The third gap of the optical superlattice 4 cos 4x + 8 cos 6x

An atom on the infinite line has H = −d²/dx² + V with V = 4 cos 4x + 8 cos 6x, of period π, in recoil units. Bound the gap between bands 3 and 4.

Bounds are rounded outwards (lower ones down, upper ones up). Percentages, and bounds on the gap for this V, come from the printed numbers.

V is even, so by Floquet theory gap n lies between the levels aₙ and bₙ that grow out of cos nx and sin nx. Here they are a₃ and b₃, of antiperiod π. Subdividing the period proves V ≥ v = −10.3, against −12 from the amplitudes alone.

a₃ is the second level among cos x, cos 3x, cos 5x, …, where
V cos x = 2 cos 3x + 6 cos 5x + 4 cos 7x
V cos 3x = 2 cos x + 4 cos 3x + 2 cos 7x + 4 cos 9x
V cos 5x = 6 cos x + 2 cos 9x + 4 cos 11x
Twice the mean of f(H − E)g, for f and g up to cos 5x, is the matrix

  [1 − E, 2, 6]
  [2, 13 − E, 0]
  [6, 0, 25 − E]

At E = 13.27 its pivots in Gaussian elimination (exact in sign) are −12.3, 0.0560 and −2.42. As two are negative, min–max gives a₃ < 13.27. On the omitted waves H − E ≥ q² + v − E, where q ≥ 7 is the wave number. So the Schur complement is at least the matrix minus Σ uuᵀ/(q² + v − E), with u each wave's column of couplings. For the lower bound take E = 12.76:

omitted | u | denominator
cos 7x | (4, 2, 0) | 49 − 10.3 − 12.76 = 25.94
cos 9x | (0, 4, 2) | 81 − 10.3 − 12.76 = 57.94
cos 11x | (0, 0, 4) | 121 − 10.3 − 12.76 = 97.94

The entries that change are
(1, 1): −11.76 − 16/25.94 ≈ −12.37681
(1, 2): 2 − 8/25.94 ≈ 1.69160
(2, 2): 0.24 − 4/25.94 − 16/57.94 ≈ −0.19035
(2, 3): 0 − 8/57.94 ≈ −0.13807
(3, 3): 12.24 − 4/57.94 − 16/97.94 ≈ 12.00760

The pivots become −12.4, 0.0408 and 3.53. As only one is negative, a₃ ≥ 12.76.

b₃ is the second level among sin x, sin 3x, sin 5x, …, where
V sin x = −2 sin 3x − 2 sin 5x + 4 sin 7x
V sin 3x = −2 sin x − 4 sin 3x + 2 sin 7x + 4 sin 9x
V sin 5x = −2 sin x + 2 sin 9x + 4 sin 11x
Up to sin 5x the matrix is

  [1 − E, −2, −2]
  [−2, 5 − E, 0]
  [−2, 0, 25 − E]

At E = 5.8 its pivots are −4.80, 0.0333 and −0.800. As two are negative, b₃ < 5.8. For the lower bound take E = 5.59:

omitted | u | denominator
sin 7x | (4, 2, 0) | 49 − 10.3 − 5.59 = 33.11
sin 9x | (0, 4, 2) | 81 − 10.3 − 5.59 = 65.11
sin 11x | (0, 0, 4) | 121 − 10.3 − 5.59 = 105.11

The entries that change are
(1, 1): −4.59 − 16/33.11 ≈ −5.07324
(1, 2): −2 − 8/33.11 ≈ −2.24162
(2, 2): −0.59 − 4/33.11 − 16/65.11 ≈ −0.95655
(2, 3): 0 − 8/65.11 ≈ −0.12287
(3, 3): 19.41 − 4/65.11 − 16/105.11 ≈ 19.19634

The pivots become −5.07, 0.0339 and 2.92. As only one is negative, b₃ ≥ 5.59.

So 6.96 ≤ a₃ − b₃ ≤ 7.68. With other numbers of waves in each sector:

waves | b₃ | a₃ | uncertainty/gap | time
2 | [5.55, 5.83] | [12.66, 13.33] | 13% | 2 ms
3 | [5.59, 5.80] | [12.76, 13.27] | 9.9% | 6 ms
4 | [5.59, 5.80] | [12.83, 13.10] | 6.6% | 3 ms
5 | [5.62168, 5.62219] | [12.8714, 12.8739] | 0.042% | 2 ms
6 | [5.62170, 5.62198] | [12.8715, 12.8728] | 0.022% | 2 ms
7 | [5.62171, 5.62189] | [12.87159, 12.87184] | 0.0059% | 2 ms
8 | [5.62172090, 5.62172117] | [12.8716042, 12.8716059] | 2.7×10⁻⁵% | 2 ms

The gap therefore lies in [7.24988303, 7.24988500].

Perturbatively, a₃ − b₃ is about twice the amplitude for scattering from wave number −3 to 3. Keeping only forward steps:
−3 → 3: 4
Twice that is about 8.00, which is 1.10 times the true value.

Changing one amplitude:

amplitude of cos 6x | a₃ − b₃
−8 | [−7.25, −7.24]
0 | 0, as the period shortens
4 | [3.64, 3.65]
8 | [7.24, 7.25]
16 | [14.3, 14.4]
24 | [21.1, 21.2]